Ground-state bootstrap of coupled anharmonic modes

On the whole of ℝ², with ħ = 1, H = ½(p_x² + p_y²) + V and
  V = −x² + x⁴ + y² + 0.1y⁴ − 0.1x − 0.1x²y².
Bound the ground energy E₀ on both sides.

Bounds, including derived ones, are rounded outwards (lower ones down, upper ones up). Widths, growth factors and percentages come from the printed numbers, and keep two significant digits.

The ground state is invariant under y → −y. The partial derivatives of V are
  V_x = 4x³ − 0.2xy² − 2x − 0.1
  V_y = −0.2x²y + 0.4y³ + 2y
Stationarity, ⟨[H, O]⟩ = 0, gives
  O = xp_x: ⟨p_x²⟩ = 4⟨x⁴⟩ − 0.2⟨x²y²⟩ − 2⟨x²⟩ − 0.1⟨x⟩
  O = yp_y: ⟨p_y²⟩ = −0.2⟨x²y²⟩ + 0.4⟨y⁴⟩ + 2⟨y²⟩
  O = p_x: 4⟨x³⟩ − 0.2⟨xy²⟩ − 2⟨x⟩ − 0.1 = 0
So E₀ = ⟨ε⟩, with ε = 3x⁴ − 0.3x²y² + 0.3y⁴ − 2x² + 2y² − 0.15x.

Every state has ⟨O†O⟩ ≥ 0, and the ground state also has ⟨O†[H, O]⟩ ≥ 0, as O cannot lower its energy. For O = ∂_x + W, with a polynomial W, these are ⟨P⟩ ≥ 0 and ⟨N⟩ ≥ 0, where
  P = xV_x + W² − W_x, N = ½V_xx − 2WV_x + 0.5|∇W|², and likewise in the other variables.

From below:
  O = ∂_x − 0.1 + 0.8x + 0.1x²: P₁ = 4.01x⁴ − 0.2x²y² + 0.16x³ − 1.38x² − 0.46x − 0.79
  O = ∂_y + 1.4y: P₂ = −0.2x²y² + 0.4y⁴ + 3.96y² − 1.4
  ε − 0.5P₁ − 0.5P₂ = 0.995x⁴ − 0.1x²y² + 0.1y⁴ − 0.08x³ − 1.31x² + 0.02y² + 0.08x + 1.095
This equals 0.62 + vᵀGv, where the positive pivots of G's Gaussian elimination show that it is a sum of squares:
  v = (y², x², x, 1), G = [0.1, −0.05, 0, 0.01; −0.05, 0.995, −0.04, −0.67; 0, −0.04, 0.03, 0.04; 0.01, −0.67, 0.04, 0.475], pivots ≈ 0.10, 0.97, 0.028, 0.013
Hence E₀ ≥ 0.62.

From above:
  O = ∂_x + 2.9x: N₃ = −23.2x⁴ + 1.16x²y² + 17.6x² − 0.1y² + 0.58x + 3.205
  O = ∂_y + 1.5y: N₄ = 0.6x²y² − 1.2y⁴ − 0.1x² − 5.4y² + 2.125
  −ε − 0.14N₃ − 0.36N₄ − 0.03V_x = 0.248x⁴ − 0.0784x²y² + 0.132y⁴ − 0.12x³ + 0.006xy² − 0.428x² − 0.042y² + 0.1288x − 1.2107
This equals −1.46 + vᵀGv:
  v = (y², x², x, 1), G = [0.132, −0.0392, 0.003, −0.021; −0.0392, 0.248, −0.06, −0.23; 0.003, −0.06, 0.032, 0.0644; −0.021, −0.23, 0.0644, 0.2493], pivots ≈ 0.13, 0.24, 0.017, 0.0079
Hence E₀ ≤ 1.46.

Give weight 1 to x and y and weight 2 to each momentum. Both conditions, for all O up to a total weight, and stationarity, for products of two such O, form a semidefinite program in the moments. Its least and greatest ⟨H⟩ bound E₀, and its duals are checked exactly. The width between the bounds is relative to the zero-point energy, E₀ − min V ≈ 1.39.

constraints | free moments | lower | upper | width | seconds
⟨V⟩ with position moments only | 8 | −0.3220 | none | — | 0.03
weight 2, without ⟨O†[H, O]⟩ ≥ 0 | 7 | 0.66 | none | — | 0.04
weight 2 (8 operators) | 10 | 0.66 | 1.43 | 0.55 | 0.06
weight 3 (16 operators) | 20 | 1.0547 | 1.149 | 0.068 | 0.08
weight 4 (30 operators) | 30 | 1.063105 | 1.0666 | 0.0025 | 0.2
weight 5 (50 operators) | 48 | 1.06316047 | 1.063174 | 9.7×10⁻⁶ | 0.6
weight 6 (80 operators) | 65 | 1.06316075 | 1.06316089 | 1.0×10⁻⁷ | 2

Trial states give E₀ ≤ 1.063235 (Hartree product) and E₀ ≤ 1.06316076 (44 oscillator states a variable). The bootstrap's upper bound passes the first at weight 5.

With constraints left out at weight 4, each bound's distance from the opposite end of the best interval, [1.06316075, 1.06316076], grows by the factor in brackets:

restriction | lower | upper
momenta appear in no product | 1.050 (×240) | 1.43 (×110)
no product of two momenta | 1.06262 (×9.7) | 1.0668 (×1.1)
⟨O†[H, O]⟩ ≥ 0 only to weight 3, stationarity kept | 1.0550 (×150) | 1.149 (×25)
no O of weight 4 acts on x | 1.0548 (×150) | 1.149 (×25)
no O of weight 4 acts on y | 1.06303 (×2.3) | 1.084 (×6.1)

The same constraints bound other means. The further columns are uncertified.

mean of | certified at weight 4 | a loose optimum at weight 2, without ⟨O†[H, O]⟩ ≥ 0 | Hartree product state
x | [0.0588, 0.0646] | 0.017 | 0.061
x² | [0.3842, 0.3901] | 0.66 | 0.39
y² | [0.32930, 0.32939] | 0.35 | 0.33
x²y² | [0.1280, 0.1300] | 0.23 | 0.13
x⁴ | [0.3759, 0.3796] | 0.44 | 0.38
p_x² | [0.7030, 0.7075] | 0.38 | 0.70

The covariance of x² and y² is in [−0.0005, 0.0035], which leaves its sign open. O = y + 0.01x²y − 0.02y³ has zero mean, ⟨O[H, O]⟩ ≤ 0.4847 and ⟨O²⟩ ≥ 0.3193, so E₁ − E₀ ≤ 1.519 (diagonalization gives 1.263). A Gaussian with variances 0.34 and 0.33, centred at (0.05, 0), gives E₀ ≤ 1.1023, above the best upper bound by 2.8% of the zero-point energy.